The order of the low levels of BHe₂⁷⁺ (isosceles triangle with apex angle 120°, R = 1.5 bohr)

Two electrons move in the continuum around fixed nuclei: He(1) and He(2) are each a distance R from B, at an angle of 120°, where R = 1.5. In atomic units Ĥ = h₁ + h₂ + 1/r₁₂, with h = −∇²/2 − 2/r_He(1) − 5/r_B − 2/r_He(2). Energies omit the nuclear repulsion, 2·10/1.5 + 4/2.598 ≈ 14.873. The point group is C2v, with He(1) at (0, 1.30, −0.42), B at (0, 0, 0.33) and He(2) at (0, −1.30, −0.42). Levels are numbered 1¹A₁, 2¹A₁, … in each sector. How much of their order can be proved?

Bounds are rounded outwards (lower ones down, upper ones up). Gaps come from the printed numbers.

The states of h below −1.98 are counted by the eigenvalues above 1 of its Birman–Schwinger kernel. Expanding that in 1950 Sturmians, with a bound on the rest, shows that eigenvalue number 29 is at most 0.979, so there are only 28: 12×a₁ + 7×b₂ + 6×b₁ + 3×a₂. Gaussian orbitals |i⟩ approximate those, and 3×b₁ + 7×a₁ + 4×b₂ + a₂ more allow for correlation. Bounds on their residuals prove h ≥ Σ eᵢ|i⟩⟨i| − 1.98(1 − P), where P projects on all 43. These are the main ones used below, with their radius about the centre of charge, their mean inverse distance from each kind of centre (which shows where they sit) and their e:

orbital | √⟨r²⟩ | ⟨1/r_He(1)⟩ | ⟨1/r_B⟩ | e
1a₁ | 0.476 | 0.67 | 5.00 | −15.179
2a₁ | 1.17 | 1.06 | 1.09 | −6.567
1b₂ | 1.21 | 1.08 | 1.01 | −6.524
1b₁ | 1.04 | 0.63 | 1.31 | −5.582
3a₁ | 1.2 | 0.63 | 1.29 | −5.357
2b₂ | 1.4 | 0.97 | 1.07 | −4.697
4a₁ | 1.4 | 0.96 | 1.05 | −4.600
5a₁ | 1.7 | 0.65 | 0.77 | −3.718
1a₂ | 1.7 | 0.65 | 0.70 | −3.690
2b₁ | 1.7 | 0.58 | 0.75 | −3.507
3b₂ | 1.9 | 0.62 | 0.69 | −3.430

Without repulsion a configuration has its bare energy, the sum of its e. A state with an electron outside P is only known to lie above −15.179 − 1.98 = −17.159, a ceiling on every bound from these orbitals. Bazley's projection restores part of the repulsion: by Cauchy–Schwarz, 1/r₁₂ is at least the operator that is (Q r₁₂ Q)⁻¹ on a set Q of configurations and 0 elsewhere, so that replacement lowers every level. Here Q holds all 1849 products, and the true Ĥ in the same space gives upper bounds (28 s). Each gap is relative to the level's distance below the one-electron ion at −15.170.

level | leading configuration (uncertified) | its bare energy | lower | upper | gap
1¹A₁ | (1a₁)² 98% | −15.179 − 15.179 = −30.358 | −27.632 | −27.361 | 2.2%
1³A₁ | 1a₁ 2a₁ 98% | −15.179 − 6.567 = −21.746 | −20.879 | −20.862 | 0.30%
1³B₂ | 1a₁ 1b₂ 97% | −15.179 − 6.524 = −21.703 | −20.817 | −20.799 | 0.32%
2¹A₁ | 1a₁ 2a₁ 95% | −15.179 − 6.567 = −21.746 | −20.800 | −20.761 | 0.70%
1¹B₂ | 1a₁ 1b₂ 96% | −15.179 − 6.524 = −21.703 | −20.777 | −20.751 | 0.47%
1³B₁ | 1a₁ 1b₁ 97% | −15.179 − 5.582 = −20.761 | −19.659 | −19.632 | 0.61%
1¹B₁ | 1a₁ 1b₁ 95% | −15.179 − 5.582 = −20.761 | −19.560 | −19.510 | 1.2%
2³A₁ | 1a₁ 3a₁ 96% | −15.179 − 5.357 = −20.536 | −19.482 | −19.457 | 0.58%
3¹A₁ | 1a₁ 3a₁ 93% | −15.179 − 5.357 = −20.536 | −19.380 | −19.334 | 1.1%
3³A₁ | 1a₁ 4a₁ 97% | −15.179 − 4.600 = −19.779 | −18.963 | −18.935 | 0.74%
2³B₂ | 1a₁ 2b₂ 95% | −15.179 − 4.697 = −19.876 | −18.942 | −18.906 | 0.96%
4¹A₁ | 1a₁ 4a₁ 91% | −15.179 − 4.600 = −19.779 | −18.865 | −18.807 | 1.6%
2¹B₂ | 1a₁ 2b₂ 92% | −15.179 − 4.697 = −19.876 | −18.857 | −18.795 | 1.7%
4³A₁ | 1a₁ 5a₁ 94% | −15.179 − 3.718 = −18.897 | −18.216 | −18.190 | 0.86%
1³A₂ | 1a₁ 1a₂ 98% | −15.179 − 3.690 = −18.869 | −18.207 | −18.187 | 0.66%
1¹A₂ | 1a₁ 1a₂ 98% | −15.179 − 3.690 = −18.869 | −18.205 | −18.184 | 0.70%
5¹A₁ | 1a₁ 5a₁ 90% | −15.179 − 3.718 = −18.897 | −18.175 | −18.132 | 1.5%
2³B₁ | 1a₁ 2b₁ 96% | −15.179 − 3.507 = −18.686 | −18.008 | −17.982 | 0.92%
2¹B₁ | 1a₁ 2b₁ 93% | −15.179 − 3.507 = −18.686 | −17.985 | −17.952 | 1.2%
3³B₂ | 1a₁ 3b₂ 96% | −15.179 − 3.430 = −18.609 | −17.977 | −17.955 | 0.79%
3¹B₂ | 1a₁ 3b₂ 93% | −15.179 − 3.430 = −18.609 | −17.957 | −17.927 | 1.1%

The same calculation puts every other level at −17.869 or above, so exactly 11·1 + 10·3 = 41 states lie lower, counting each level's spin and spatial degeneracy. The proved order is 1¹A₁ < 1³A₁ < {1³B₂, 2¹A₁, 1¹B₂} < 1³B₁ < 1¹B₁ < 2³A₁ < 3¹A₁ < {3³A₁, 2³B₂} < {4¹A₁, 2¹B₂} < {4³A₁, 1³A₂, 1¹A₂} < 5¹A₁ < {2³B₁, 2¹B₁, 3³B₂, 3¹B₂}, with chains of overlapping enclosures in braces. Within braces, 1³B₂ lies below 1¹B₂; 2³B₁ lies below 3³B₂ and 3¹B₂. Repulsion puts 3³A₁ below 2¹B₂, although 1a₁ 4a₁ starts 0.097 above 1a₁ 2b₂.

Separate Temple–Lehmann bounds with correlated Gaussians narrow 1¹A₁ to [−27.3737823, −27.3737681], 1³A₁ to [−20.863203, −20.862875], 1³B₂ to [−20.799968, −20.799794], 2¹A₁ to [−20.7665, −20.7635], 3¹A₁ to [−19.349, −19.338] and 4¹A₁ to [−18.833, −18.816]. That sharpens the order to 1¹A₁ < 1³A₁ < 1³B₂ < {1¹B₂, 2¹A₁} < 1³B₁ < 1¹B₁ < 2³A₁ < 3¹A₁ < {3³A₁, 2³B₂} < {2¹B₂, 4¹A₁} < {4³A₁, 1³A₂, 1¹A₂} < 5¹A₁ < {2³B₁, 2¹B₁, 3³B₂, 3¹B₂}. Within braces, 2³B₁ lies below 3³B₂ and 3¹B₂.

Where one configuration makes up at least half of both a triplet and a singlet of the same symmetry, the best of these enclosures test Hund's rule. The means are those of the pure configuration in each spin:

configuration | levels | ⟨r₁₂⟩ | ⟨1/r₁₂⟩ | singlet − triplet | lower level
1a₁ 2a₁ | 1³A₁, 2¹A₁ | 1.27, 1.25 | 0.919, 1.06 | [0.096375, 0.099703] | triplet
1a₁ 1b₂ | 1³B₂, 1¹B₂ | 1.25, 1.21 | 0.950, 1.04 | [0.022794, 0.048968] | triplet
1a₁ 1b₁ | 1³B₁, 1¹B₁ | 1.02, 0.960 | 1.18, 1.37 | [0.072, 0.149] | triplet
1a₁ 3a₁ | 2³A₁, 3¹A₁ | 1.08, 1.04 | 1.12, 1.31 | [0.108, 0.144] | triplet
1a₁ 4a₁ | 3³A₁, 4¹A₁ | 1.42, 1.41 | 0.845, 0.988 | [0.102, 0.147] | triplet
1a₁ 2b₂ | 2³B₂, 2¹B₂ | 1.34, 1.30 | 0.967, 1.11 | [0.049, 0.147] | triplet
1a₁ 5a₁ | 4³A₁, 5¹A₁ | 1.72, 1.71 | 0.721, 0.777 | [0.015, 0.084] | triplet
1a₁ 1a₂ | 1³A₂, 1¹A₂ | 1.63, 1.63 | 0.700, 0.706 | [−0.018, 0.023] | undecided
1a₁ 2b₁ | 2³B₁, 2¹B₁ | 1.69, 1.69 | 0.718, 0.756 | [−0.003, 0.056] | undecided
1a₁ 3b₂ | 3³B₂, 3¹B₂ | 1.80, 1.80 | 0.672, 0.703 | [−0.002, 0.050] | undecided